Choosing N-representability conditions beyond P, Q and G: 6 electrons in 7 orbitals of [H₃C···H···CN]⁺ with H1 1.12 Å from C2 and 1.76 Å from C6

The reacting complex [H₃C···H···CN]⁺, with H1 1.12 Å from C2 and 1.76 Å from C6, in a straight line. Its heavy atoms lie along y. Bond lengths in Å: C6–N 1.14. We keep 6 electrons in 7 localized RHF/cc-pVDZ orbitals, and freeze the other 16. Filled in the mean field: 1 = σ(C2–H1–C6), 2 = πx(C6–N), 3 = πz(C6–N). Empty: 4 = σ*(H1–C2), 5 = πx*(C6–N), 6 = πz*(C6–N), 7 = σ*(H1–C6).

H = Σ h_pq E_pq + ½ Σ (pq|rs)(E_pq E_rs − δ_qr E_ps), where E_pq = a_p†a_q + b_p†b_q, and a and b annihilate up and down electrons. Our bounds are for this finite model, defined by these rounded integrals, with h_pq = h_qp, (pq|rs) = (qp|rs) = (rs|pq) and all others zero. Repulsion integrals under 2 were replaced by their mean field. All energies are in millihartree.
h11 = −2537, h22 = −2849, h33 = −2849, h44 = −1408, h55 = −2467, h66 = −2467, h77 = −2519, h14 = −207, h17 = 257, h25 = −36, h36 = −36, h47 = 221
(11|11) = 553, (11|22) = 261, (11|33) = 261, (11|44) = 512, (11|55) = 277, (11|66) = 277, (11|77) = 473, (22|22) = 551, (22|33) = 506, (22|44) = 186, (22|55) = 542, (22|66) = 503, (22|77) = 411, (33|33) = 551, (33|44) = 186, (33|55) = 503, (33|66) = 542, (33|77) = 411, (44|44) = 625, (44|55) = 195, (44|66) = 195, (44|77) = 352, (55|55) = 561, (55|66) = 517, (55|77) = 436, (66|66) = 561, (66|77) = 436, (77|77) = 624
(12|12) = 6, (13|13) = 6, (14|14) = 114, (15|15) = 11, (16|16) = 11, (17|17) = 131, (23|23) = 22, (25|25) = 160, (26|26) = 16, (27|27) = 15, (35|35) = 16, (36|36) = 160, (37|37) = 15, (47|47) = 29, (56|56) = 22, (57|57) = 27, (67|67) = 27
(11|14) = 48, (11|17) = 73, (11|25) = 63, (11|36) = 63, (11|47) = 54, (22|14) = 40, (22|17) = −86, (22|25) = −29, (22|36) = −27, (22|47) = −5, (33|14) = 40, (33|17) = −86, (33|25) = −27, (33|36) = −29, (33|47) = −5, (44|14) = −55, (44|17) = 114, (44|25) = 34, (44|36) = 34, (44|47) = 32, (55|14) = 44, (55|17) = −94, (55|25) = −32, (55|36) = −28, (55|47) = −5, (66|14) = 44, (66|17) = −94, (66|25) = −28, (66|36) = −32, (66|47) = −5, (77|14) = 83, (77|17) = −84, (77|25) = 106, (77|36) = 106, (77|47) = 26
(12|15) = 7, (12|27) = −7, (12|57) = −11, (13|16) = 7, (13|37) = −7, (13|67) = −11, (14|17) = −4, (14|25) = 13, (14|36) = 13, (14|47) = 38, (15|27) = −11, (15|45) = 2, (15|57) = −14, (16|37) = −11, (16|46) = 2, (16|67) = −14, (17|25) = −36, (17|36) = −36, (17|47) = 36, (23|56) = 20, (25|36) = 128, (25|47) = 3, (26|35) = 16, (26|56) = −2, (27|57) = 15, (35|56) = −2, (36|47) = 3, (37|67) = 15, (45|57) = −3, (46|67) = −3

How cheaply can we bound the energy E of the lowest singlet to within 3? The variational 2-RDM (two-electron reduced density matrix) lower bound, or bootstrap, is a semidefinite program. Its unknowns are the one- and two-body moments (expectation values), and it minimizes ⟨H⟩ under conditions that the true state meets. The moments that it finds, the minimizer, need not be those of any state. They can be taken real, and averaged over spin rotations and the changes of orbitals' signs that leave H unchanged. We start with the sum rules ⟨N⟩ = 6, ⟨E_pq N⟩ = 6⟨E_pq⟩ and ⟨S²⟩ = 0, and with ⟨O†O⟩ ≥ 0 for every O that removes two electrons (the P condition), adds two (Q) or moves one (G). At each step we try further conditions, going on to larger ones, up to a limit, if none gains much. We shortlist them by their results, and from that list keep the cheapest that meets the target, or else the cheapest that gains at least three quarters as much as the best.

For orbital 1, say, α1 = a1†a1, β1 = b1†b1, α1′ = 1 − α1, n1 = E11, m1 = 2 − n1, S1 is its spin, and z1, s1 and d1 project on zero, single and double occupation. A configuration lists the number of electrons in each orbital. The upper bound comes from a truncated configuration-interaction (CI) trial state, here multireference CISD (up to two electrons moved from 2220000 or 2110110), at −10883.30. Its main configurations, with their weights rounded down, are 2220000 91.2%, 2110110 2.3%, 2020200 1.7%, 2200020 1.7%, 0220002 1.1%, 0222000 0.42%. We build several such states with the help of full CI, which is affordable here, and pick one with a small error. Full CI also guides the search, by showing how much is left to gain. Numbers are computed in floating point unless they are called proved. Proved bounds are rounded outwards. Unproved energies and gains can be off by 1 in their last digit, as we round them so that they add up. Working uses the printed numbers, an expectation value given without working uses the unrounded moments, and a 0 may be a small number rounded.

Step 1. P, Q and G give −10894.68, which leaves a gap of 11.38. We show a few of the moments, rounded, in units of 10⁻⁴. We mostly pick ones that differ a lot from the trial state's, or that a test below depends on.
moment | meaning | trial state | minimizer
m2 | holes in πx(C6–N) | 680 | 884
m3 | holes in πz(C6–N) | 680 | 884
n7 | electrons in σ*(H1–C6) | 328 | 555
m1n4 | holes in σ(C2–H1–C6) times electrons in σ*(H1–C2) | 227 | 359
m1n7 | holes in σ(C2–H1–C6) times electrons in σ*(H1–C6) | 586 | 870
E71² | a pair from σ(C2–H1–C6) to σ*(H1–C6) | −2122 | −2541
E52E63 | electrons from πx(C6–N) to πx*(C6–N) and from πz(C6–N) to πz*(C6–N) | −2955 | −3198
Against the trial state, the minimizer changes the terms of H that move no electrons by +24.0. Among the others, it saves most on moving two electrons from πx(C6–N) and πz(C6–N) to πx*(C6–N) and πz*(C6–N) (−6.5), then a pair from σ(C2–H1–C6) to σ*(H1–C6) (−5.5), then a pair from πx(C6–N) to πx*(C6–N) (−5.5).
With K = n4 + n5 + n6 + n7 electrons excited, ⟨K(K − 1)⟩/⟨K⟩ would be 1 for double excitations alone. It is 1.12 in the trial state and 1.42 in the minimizer, whose excitations come in larger bunches.

Erdahl's T1 condition is ⟨O†O + OO†⟩ ≥ 0 for any sum O of products of three annihilators. The three-body terms cancel. T2 is like T1, but for products of a creator followed by two annihilators. The negative eigenvalues of the whole T1 matrix, over spin orbitals, add up to −1708 in those units, with most weight on products of the orbitals 147 (17%), 235 (14%), 236 (14%) and 157 (6%). Those of T2 add up to −6217, led by 1†17 (5%), 5†36 (4%), 6†25 (4%) and 1†15 (3%).

To find the numbered tests, we scan thousands of simple inequalities at the minimizer, and pick a few that it breaks, favouring short ones with a large estimated gain.

(1) X = α4 + α7 − α1′ takes integer values, so X(X − 1) ≥ 0.
⟨½X(X − 1)⟩ = ⟨α1′ − α1′α4 − α1′α7 + α4α7⟩ = 273 − 91 − 224 + 1 = −41, which is impossible. The trial state gives 9.3. Mixing in 41/50.3 ≈ 82% of the trial state would repair it, so alone it can close at most that much of the gap.

(2) X = n4 + n7 − m1, the electrons in σ(C2–H1–C6), σ*(H1–C2) and σ*(H1–C6) less 2, takes integer values, so X² ≥ X.
⟨X⟩ = ⟨n4 + n7 − m1⟩ = 203 + 555 − 546 = 212
⟨X²⟩ = ⟨m1 + n4 + n7 + 2 z1 + 2 d4 + 2 d7 − 2 m1n4 − 2 m1n7 + 2 n4n7⟩ = 546 + 203 + 555 + 2(258) + 2(67) + 2(209) − 2(359) − 2(870) + 2(62) = 38
⟨½X(X − 1)⟩ = ½(38) − ½(212) = −87, which is impossible. The trial state gives 4.3.

Braces limit O to some orbitals. Three sets in braces give the orbitals for each of O's three factors. Doublet or quartet limits O to that spin.
A condition's cost is its number of Lagrange multipliers: one for an equation or inequality, and r(r + 1)/2 for each spin block with r rows, which makes 3724 for P, Q and G. Its least eigenvalue is that of its matrix at the current minimizer, in the moments' units, with a row for each distinct product of operators. Its gain is the rise in the bound when we add it and solve again.
To search for good orbitals for a type of condition, we estimate the gains of many choices, solve with up to three of the most promising, and list the best. Other candidates may just take the orbitals of a numbered test. In all we solve with 14 conditions, and list 8.
condition | cost | least eigenvalue | gain
(1) alone | 1 | – | 1.45
(2) alone | 1 | – | 1.24
(1) for every choice of orbitals | 35 | – | 1.49
(2) for every choice of orbitals | 35 | – | 1.24
doublet T2 on {5,6}†{2,3}{5,6} | 136 | −59 | 1.15
quartet T1 on {1,2,3,4,6,7} | 210 | −41 | 1.48
T1 on {1,3,4,7} | 220 | −41 | 2.01
T2 on {3,5,6} | 423 | −27 | 0.18
We keep T1 on {1,3,4,7}, and the gap falls to 9.37.

Step 2.
moment | meaning | trial state | minimizer
z1 | σ(C2–H1–C6) empty | 187 | 240
m1m2 | holes in σ(C2–H1–C6) times holes in πx(C6–N) | 43 | 347
m1m3 | holes in σ(C2–H1–C6) times holes in πz(C6–N) | 43 | 359
S1·S3 | spin correlation of σ(C2–H1–C6) and πz(C6–N) | −17 | −53
E52E63 | electrons from πx(C6–N) to πx*(C6–N) and from πz(C6–N) to πz*(C6–N) | −2955 | −3211
⟨K(K − 1)⟩/⟨K⟩ is 1.59, against 1.12 in the trial state.

The negative eigenvalues of T1 add up to −1738, led by 167 (10%), 235 (10%), 157 (9%) and 236 (8%). Those of T2 add up to −7633, led by 1†17 (3%), 6†36 (3%), 2†17 (3%) and 6†25 (3%).

(3) The spin of σ(C2–H1–C6) can't pair fully with πx(C6–N) and πz(C6–N) at once. They have spin j ≤ 1, and its product with a spin ½ is at least −(j + 1)/2. So S1·(S2 + S3) ≥ −s1.
⟨s1 + S1·S2 + S1·S3⟩ = 74 + (−50) + (−53) = −29, which is impossible. The trial state gives 30. So alone it can close at most 29/59 ≈ 49% of the gap.

(4) W = 3 S1·S2 + 2 S1·S3 vanishes unless σ(C2–H1–C6) has an unpaired electron. If only orbital 2 has one too, W ≥ −9/4, and if only 3 has, W ≥ −3/2. If both have, W is 5/4 in the quartet and −5/4 ± ½√7 in the doublets. So, rounding down, W ≥ −(21/8) s1.
⟨(21/8) s1 + 3 S1·S2 + 2 S1·S3⟩ = (21/8)(74) + 3(−50) + 2(−53) ≈ −62, which is impossible. The trial state gives 83.

T2′ extends T2 by letting each of its two squares add its own single annihilators, on any of the same orbitals, to O. We can ask that a few orbitals have a positive reduced density matrix, with only the electron numbers and spins that the other orbitals can complete. Its higher moments are new unknowns, shared with any other condition on those orbitals. A density matrix has a row for each allowed state. Higher moments are chosen to make the least eigenvalue as large as possible, even where kept conditions share them.
We solve with 25 conditions, and list 11.
condition | cost | least eigenvalue | gain
(3) alone | 1 | – | 0.04
quartet T1 on {2,3,4,5,6} | 55 | −10 | 0.03
density matrix of {1,2,3} | 105 | −0.90 | 0.04
(3) for every choice of orbitals | 105 | – | 0.04
(4) for every choice of orbitals | 210 | – | 0.03
T1 on {2,3,5,6} | 220 | −34 | 0.63
T2′ on {1,7}†{1,7}{3,6} | 336 | −57 | 0.46
doublet T2 on {1,3,6,7}†{3,6}{1,3,6} | 528 | −46 | 0.30
T1 on {1,2,4,5,7} | 875 | −52 | 0.71
T2′ on {5,6,7}†{5,6}{1,2,3} | 1347 | −45 | 1.35
T1 on {1,2,3,7}{1,2,3,7}{2,3,5,6,7} | 1514 | −58 | 2.41
We keep T1 on {1,2,3,7}{1,2,3,7}{2,3,5,6,7}, and the gap falls to 6.96.

Step 3.
moment | meaning | trial state | minimizer
m1m3 | holes in σ(C2–H1–C6) times holes in πz(C6–N) | 43 | 248
m1n4 | holes in σ(C2–H1–C6) times electrons in σ*(H1–C2) | 227 | 284
m1n7 | holes in σ(C2–H1–C6) times electrons in σ*(H1–C6) | 586 | 729
m3n4 | holes in πz(C6–N) times electrons in σ*(H1–C2) | 8 | 183
E52E63 | electrons from πx(C6–N) to πx*(C6–N) and from πz(C6–N) to πz*(C6–N) | −2955 | −3153
⟨K(K − 1)⟩/⟨K⟩ is 1.43, against 1.12 in the trial state.

The negative eigenvalues of T1 add up to −695, led by 234 (22%), 167 (11%), 157 (8%) and 334 (6%). Those of T2 add up to −4223, led by 6†34 (5%), 4†56 (4%), 5†24 (4%) and 5†34 (4%).

(5) This tests the amplitude for moving two electrons from πx(C6–N) and πx*(C6–N) to σ(C2–H1–C6) and σ*(H1–C6) with the T1 operators u = a1a4a7, v = a2a4a5 and w = a3a4a6, writing (u,v) for ⟨u†v + vu†⟩.
(u,u) = ⟨α1α4α7 + α1′α4′α7′⟩ = ⟨α1′ − α1′α4 − α1′α7 + α4α7⟩ = 254 − 71 − 188 + 5 = 0
(v,v) = ⟨α2α4α5 + α2′α4′α5′⟩ = ⟨α2′ − α2′α4 − α2′α5 + α4α5⟩ = 403 − 40 − 364 + 39 = 38
(w,w) = ⟨α3α4α6 + α3′α4′α6′⟩ = ⟨α3′ − α3′α4 − α3′α6 + α4α6⟩ = 404 − 46 − 366 + 36 = 28
(u,v) = ⟨a1†a7†a5a2⟩ = 11
(u,w) = ⟨a1†a7†a6a3⟩ = 7
(v,w) = ⟨a3†a6†a5a2⟩ = −9
For O = 4u − v − w, (O,O) = 16(0) + 38 + 28 − 8(11) − 8(7) + 2(−9) = −96, which is impossible. The trial state gives 112. So alone it can close at most 96/208 ≈ 46% of the gap.

We solve with 13 conditions, and list 7.
condition | cost | least eigenvalue | gain
(5) alone | 1 | – | 0.08
(5) with any coefficients | 6 | −5.8 | 0.09
T2 on {3,4,7} | 423 | −14 | 0.03
quartet T1 | 630 | −22 | 0.16
doublet T2 on {1,4,7}†{3,6}{1,4,7} | 666 | −30 | 0.23
T2′ on {5,6,7}†{5,6}{1,2,3} | 1347 | −4.9 | 0.05
T2′ on {4,5,6,7}†{1,2,3}{1,2,3} | 1353 | −17 | 1.19
The last addition has cut the gain of T2′ on {5,6,7}†{5,6}{1,2,3} from 1.35 to 0.05. We keep T2′ on {4,5,6,7}†{1,2,3}{1,2,3}, and the gap falls to 5.77.

Step 4.
moment | meaning | trial state | minimizer
m1m2 | holes in σ(C2–H1–C6) times holes in πx(C6–N) | 43 | 259
m1m3 | holes in σ(C2–H1–C6) times holes in πz(C6–N) | 43 | 290
n4n5 | electrons in σ*(H1–C2) times electrons in πx*(C6–N) | 7 | 178
n4n6 | electrons in σ*(H1–C2) times electrons in πz*(C6–N) | 7 | 176
E63² | a pair from πz(C6–N) to πz*(C6–N) | −2689 | −2871
Against the trial state, the minimizer changes the terms of H that move no electrons by +13.3. Among the others, it saves most on moving a pair from πz(C6–N) to πz*(C6–N) (−2.9), then a pair from σ(C2–H1–C6) to σ*(H1–C6) (−2.9), then a pair from πx(C6–N) to πx*(C6–N) (−2.8).
⟨K(K − 1)⟩/⟨K⟩ is 1.51, against 1.12 in the trial state.

The negative eigenvalues of T1 add up to −908, led by 234 (22%), 167 (7%), 157 (7%) and 147 (5%). Those of T2 add up to −4933, led by 4†56 (5%), 5†34 (4%), 5†24 (4%) and 6†24 (4%).

(6) This tests the amplitude for moving two electrons from πx(C6–N) and πz(C6–N) to πx*(C6–N) and πz*(C6–N) with the T2 operators u = b4†a5a6, v = b7†a5a6 and w = b4†a2a3.
(u,u) = ⟨β4′α5α6 + β4α5′α6′⟩ = ⟨β4 − β4α5 − β4α6 + α5α6⟩ = 76 − 45 − 44 + 39 = 26
(v,v) = ⟨α5α6β7′ + α5′α6′β7⟩ = ⟨β7 + α5α6 − α5β7 − α6β7⟩ = 215 + 39 − 37 − 38 = 179
(w,w) = ⟨α2α3β4′ + α2′α3′β4⟩ = ⟨1 − α2′ − α3′ − β4 + α2′α3′ + α2′β4 + α3′β4⟩ = 10000 − 395 − 393 − 76 + 42 + 45 + 47 = 9270
(u,v) = ⟨b7†b4 − b7†b4α5 − b7†b4α6⟩ = −90 − (−19) − (−20) = −51
(u,w) = ⟨a5†a6†a3a2⟩ = −593
(v,w) = 0
For O = 14u + 4v + w, (O,O) = 196(26) + 16(179) + 9270 + 112(−51) + 28(−593) + 8(0) = −5086, which is impossible. The trial state gives 10651. So alone it can close at most 5086/15737 ≈ 32% of the gap.

We solve with 30 conditions, and list 12. From a long list like this one we also drop some at random, but never the best of all.
condition | cost | least eigenvalue | gain
(6) alone | 1 | – | 0.07
T2 on {4,7}†{2,5}{3,6} | 172 | −30 | 0.09
T2 on {3,4,7} | 423 | −12 | 0.03
quartet T1 | 630 | −30 | 0.18
T1 on {2,3,5,6,7} | 875 | −26 | 0.22
T1 on {1,2,3,5,6,7} | 2695 | −30 | 0.36
quartet T2 on {1,3,4,5,7}†{1,3,4,5,6,7}{2,3,4,5,6,7} | 5565 | −30 | 0.89
all of T1 | 6958 | −34 | 0.89
T2 on {1,2,4,5,6,7}†{2,5,7}{1,2,5,6} | 8745 | −36 | 0.28
T2 on {1,2,4,5,7} | 9150 | −39 | 0.47
doublet T2 on {1,2,3,5,6,7}†{1,3,5,6}{3,5,6,7} | 9591 | −39 | 0.38
T2 on {1,2,3,5,6,7} | 27531 | −50 | 1.30
We keep T2 on {1,2,3,5,6,7}, and the gap falls to 4.47.

Step 5.
moment | meaning | trial state | minimizer
m2 | holes in πx(C6–N) | 680 | 768
n7 | electrons in σ*(H1–C6) | 328 | 412
m1n4 | holes in σ(C2–H1–C6) times electrons in σ*(H1–C2) | 227 | 277
m1n7 | holes in σ(C2–H1–C6) times electrons in σ*(H1–C6) | 586 | 704
E63² | a pair from πz(C6–N) to πz*(C6–N) | −2689 | −2852

The negative eigenvalues of T1 add up to −179, led by 147 (20%), 225 (11%), 124 (9%) and 177 (8%). Those of T2 add up to −759, led by 1†17 (5%), 1†12 (5%), 5†14 (4%) and 4†24 (4%).

(7) This tests the amplitude for moving two electrons from πx(C6–N) and πx*(C6–N) to σ(C2–H1–C6) and σ*(H1–C6) with the T1 operators u = a1a4a7 and v = a2a4a5.
(u,u) = ⟨α1α4α7 + α1′α4′α7′⟩ = ⟨α1′ − α1′α4 − α1′α7 + α4α7⟩ = 253 − 70 − 184 + 1 = 0
(v,v) = ⟨α2α4α5 + α2′α4′α5′⟩ = ⟨α2′ − α2′α4 − α2′α5 + α4α5⟩ = 384 − 16 − 347 + 13 = 34
(u,v) = ⟨a1†a7†a5a2⟩ = 8
For O = 6u − v, (O,O) = 36(0) + 34 − 12(8) = −62, which is impossible. The trial state gives 316. So alone it can close at most 62/378 ≈ 16% of the gap.

Three-positivity is ⟨O†O⟩ ≥ 0 for every O with terms of degree one and three, with the three-body moments as new unknowns.
We solve with 7 conditions, and list 6.
condition | cost | least eigenvalue | gain
(7) alone | 1 | – | 0.01
(7) with any coefficients | 3 | −1.7 | 0.01
quartet T1 | 630 | −4.2 | 0.04
quartet T2 on {1,3,4,5,7}†{1,3,4,5,6,7}{2,3,4,5,6,7} | 5565 | −5.6 | 0.06
three-positivity on {1,4,6,7} | 5732 | −3.7 | 0.19
T2′ on {1,2,3,4,5,6,7}†{1,7}{1,4,5,6,7} | 9226 | −9.0 | 0.45
We keep T2′ on {1,2,3,4,5,6,7}†{1,7}{1,4,5,6,7}, and the gap falls to 4.02.

In one more step we solve with 4 conditions, but the one that we would keep narrows the gap by only 3%. We stop without it.

These five additions cost 39844, and fall short of the target. Leaving out each addition in turn would lose 0.02, 0.11, 0.02, 0.62 and 0.45. For comparison, P, Q and G would leave 6.07 with all of T1 at a cost of 6958, or 3.13 with all of T2′ at a cost of 74781.

For the conditions that we kept, the Lagrange multipliers write H as a constant plus terms with nonnegative expectation values (a sum-of-squares certificate, too long to print). Rounding them and the trial state, checking in exact arithmetic and rounding the result outwards proves −10887.32 ≤ E ≤ −10883.29.
Evaluating the certificate in the trial state shows where the remaining gap is, rounded so as to add up: 0.36 in P, 0.17 in Q, 1.09 in G, 0.18 in T1 on {1,3,4,7}, 0.15 in T1 on {1,2,3,7}{1,2,3,7}{2,3,5,6,7}, 0.26 in T2′ on {4,5,6,7}†{1,2,3}{1,2,3}, 1.14 in T2 on {1,2,3,5,6,7} and 0.67 in T2′ on {1,2,3,4,5,6,7}†{1,7}{1,4,5,6,7}. Full CI gives −10885.46, so 2.16 of the gap is the trial state's own error.